Moment bounds for two spin-1 ions joined by a ligand at 90°

The cluster has six orbitals and eight electrons, with model parameters in eV:
- ions A and B: orbitals d₁ and d₂ at ε = −1.4; U = 4, J = 0.8
- ligand L: orbitals x and y at ε = −8; U = 4, J = 0.8
Each atom has Σ εᵢnᵢ + U Σ nᵢ↑nᵢ↓, plus Kanamori's (U − 5J/2)nᵢnⱼ − 2J Sᵢ·Sⱼ + J(c†ᵢ↑c†ᵢ↓cⱼ↓cⱼ↑ + h.c.) for each pair of its orbitals. The hopping −t Σσ (c†ᵢσ cⱼσ + h.c.) has t = 0.85 for A(d₁)–L(x), A(d₁)–L(y) and B(d₁)–L(y); t = −0.85 for B(d₁)–L(x); t = 0.1 for A(d₁)–B(d₁).

E(S) is this finite model's lowest energy with total spin S, measured from −18.4 eV, the rounded minimum without hopping. Do high-degree operators on single atoms or bilinears between atoms give the better lower bound?

Bounds are rounded outwards (lower ones down, upper ones up). Gaps and percentages come from the printed numbers, and those marked ≤ are rounded up.

Writing n(s) for n electrons with spin s, the interacting atoms have these lowest energies at and near their fillings:
- A and B: 1(1/2) at −1.4; 2(0) at 0.4; 2(1) at −1.2; 3(1/2) at 3.8
- L: 2(0) at −12.8; 2(1) at −14.4; 3(1/2) at −16; 4(0) at −16

Without hopping, a lowest state has 2(1) on A, 4(0) on L and 2(1) on B, at −1.2 − 16 − 1.2. With it, numerical eigenvectors give E(0) ≤ −0.54895, E(1) ≤ −0.54756 and E(2) ≤ −0.54476. For certified lower bounds we minimize ⟨H⟩ over symmetric moments that make ⟨X†Y⟩ positive semidefinite for X and Y in one list for the whole cluster, in a state annihilated by Σnᵢ − 8, by the total Sᶻ − S and S⁺, and by operators that lead to an impossible sector. The list always has 1, c, c† and the bilinears within each atom.

One route adds the bilinears between atoms, which gives the D, Q and G conditions. The other makes each interacting atom's density matrix positive, and adds the spin-½ parts of its cubic operators c†cc and quintic ones c†c†ccc, with adjoints, in which just one orbital, a hopping one, appears an odd number of times. For example, with A's orbitals numbered in order, the commutator of c₁↑ with that atom's energy is −1.4c₁↑ + 4n₁↓c₁↑ + 1.6n₂↑c₁↑ + 2.4n₂↓c₁↑ − 0.8S⁻₂c₁↓ + 0.8c†₁↓c₂↓c₂↑. Spin dressing adds Sᶻc↑ + S⁻c↓, with an ion's spin and another atom's hopping electron.

constraints | moments for each S | seconds | E(0) ≥ | E(1) ≥ | E(2) ≥ | gap/|E(0)|
atomic density matrices | 87, 173, 173 | 0.4 | −0.757 | −0.681 | −0.5482 | 38%
those + cubic | 207, 413, 413 | 1.6 | −0.5741 | −0.5681 | −0.54477 | 4.6%
those + cubic + quintic | 487, 973, 973 | 6.8 | −0.5725 | −0.5670 | −0.54477 | 4.3%
DQG | 153, 354, 354 | 0.6 | −0.54932 | −0.54758 | −0.54477 | 0.067%
DQG + atomic density matrices | 163, 371, 371 | 1.4 | −0.54929 | −0.54758 | −0.54477 | 0.062%
both routes | 523, 1091, 1091 | 13 | −0.54910 | −0.54758 | −0.54477 | 0.027%
both + spin dressing | 636, 1343, 1343 | 16 | −0.54902 | −0.54758 | −0.54477 | 0.013%

For the singlet, which hopping takes down to −0.549 eV, DQG ends within 0.37 meV, while the atomic route leaves 23.55 meV. The trial states put the triplet 1.39 meV above the singlet, and the table proves at least 1.37 meV. These are some uncertified optimal moments for S = 0, each rounded on its own, where a hop is Σσ (c†c + h.c.).

mean of | first row | with cubic | DQG | last row | trial state, symmetrized
electrons in A(d₁) | 1.000 | 1.019 | 1.048 | 1.048 | 1.048
electrons in A(d₂) | 1.054 | 1.036 | 1.000 | 1.000 | 1.000
electrons in L(x) | 1.898 | 1.943 | 1.948 | 1.948 | 1.948
electrons in L(y) | 1.994 | 1.948 | 1.957 | 1.956 | 1.956
electrons in B(d₁) | 1.000 | 1.019 | 1.048 | 1.048 | 1.048
electrons in B(d₂) | 1.054 | 1.036 | 1.000 | 1.000 | 1.000
spin squared on A | 1.933 | 1.929 | 1.938 | 1.939 | 1.939
spin squared on B | 1.933 | 1.929 | 1.938 | 1.939 | 1.939
hop A(d₁)–L(x) | 0.622 | 0.347 | 0.326 | 0.324 | 0.323
hop A(d₁)–L(y) | 0.035 | 0.307 | 0.276 | 0.279 | 0.279
hop A(d₁)–B(d₁) | 1.796 | 0.138 | 0.139 | 0.127 | 0.125
hop L(x)–B(d₁) | −0.622 | −0.347 | −0.326 | −0.324 | −0.323
spin product of A and B | −1.892 | −1.888 | −1.904 | −1.904 | −1.904

Scaling every hopping changes the comparison as follows, leaving out S = 2 (within 1 meV throughout).

S | factor | E(S) ≤ | with cubic | gap | DQG | gap
0 | 0.25 | −0.036358 | −0.03659 | 0.64% | −0.036412 | 0.15%
0 | 0.5 | −0.14362 | −0.1457 | 1.4% | −0.14380 | 0.13%
0 | 2 | −1.9184 | −2.149 | 12% | −1.9201 | 0.089%
0 | 4 | −8.0879 | −8.254 | 2.1% | −8.1019 | 0.17%
1 | 0.25 | −0.036232 | −0.03650 | 0.74% | −0.036233 | ≤0.01%
1 | 0.5 | −0.14315 | −0.1453 | 1.5% | −0.14316 | ≤0.01%
1 | 2 | −1.91593 | −2.088 | 9.0% | −1.91613 | ≤0.02%
1 | 4 | −7.0260 | −7.316 | 4.1% | −7.0319 | 0.084%